A particle in a convex triangle

The vertices are A(0, 0), B(4, 1) and C(2, 2). Bound the lowest eigenvalue λ of the continuum −∇² with hard walls.

Bounds are rounded outwards (lower ones down, upper ones up), and mean energies are rounded up. Gaps and errors come from the printed bounds.

Each side has a linear function d that vanishes on it, and a point's distance from it is d/|∇d|.

side | function | length | value at (2, 1) | length/distance
AB | d₁ = 4y − x | √17 | 2 | 17/2
BC | d₂ = 6 − x − 2y | √5 | 2 | 5/2
CA | d₃ = x − y | 2√2 | 1 | 4

The area is S = 3, the perimeter P = 9.1876, and the last column adds up to Q = 15.000. As d₁ + d₂ + 2d₃ = 6, the inradius is R ≤ 6/(√17 + √5 + 2√2) ≤ 0.6531. With j = 2.4048255… the first zero of J₀, the classical inequalities for convex regions give:

name | inequality | bound
Hersch | λ ≥ (π/2R)² | 5.784
Makai | λ ≥ (πP/4S)² | 5.785
Faber–Krahn | λ ≥ πj²/S | 6.056
Pólya–Szegő | λ ≤ j²Q/2S | 14.46
Pólya | λ ≤ (πP/2S)² | 23.15

Next, |∇ψ|² = (∂yψ)² + (∂xψ)². The longest chords in these directions are (3/2)×(0, 1) (between C and (2, 1/2)) and 3×(1, 0) (between B and (1, 1)). On a chord t×v, the squared derivative along v costs at least π²/t², so λ ≥ π²(4/9 + 1/9) ≥ 5.483.

Barta's bound is the infimum of −∇²φ/φ for a positive φ. With φ = d₁ d₂^0.7 d₃^0.8 that ratio is

1.05/d₂² + 0.32/d₃² + 9.8/(d₁d₂) + 8/(d₁d₃) − 1.12/(d₂d₃).

Exact Bernstein coefficients on 21 triangles show it to be at least 5.68. At (2.1, 1.3), where d = (3.1, 1.3, 0.8), it is 5.702. This bound is below Faber–Krahn's.

Crouzeix–Raviart elements prove λ₂ ≥ 16.7, so Temple's bound is mean − variance/(16.7 − mean). The trial states are d₁d₂d₃ times a polynomial. The mean energy and variance below belong to the polynomial that is best for Temple, and Rayleigh's upper bound has its own.

degree | terms | mean | variance | Temple | Rayleigh | gap/Rayleigh | time
0 | 1 | 11.67 | 109 | no bound | 11.67 | – | 6 ms
1 | 3 | 10.39 | 46.7 | 2.98 | 10.37 | 71% | 7 ms
2 | 6 | 9.9182 | 12.02 | 8.145 | 9.631 | 15% | 8 ms
4 | 15 | 9.502 | 1.73 | 9.261 | 9.412 | 1.6% | 20 ms
6 | 28 | 9.4301 | 0.484 | 9.363 | 9.398 | 0.37% | 20 ms
8 | 45 | 9.40324 | 0.17 | 9.379 | 9.397414 | 0.20% | 40 ms

Lehmann–Goerisch with 506 quintic finite-element functions gives 9.397345 ≤ λ ≤ 9.397347. Measured from the latter, Temple's error at degree 8 is about 270 times Rayleigh's. At C, with 108.4°, ψ grows as r^1.66, but these polynomials as r².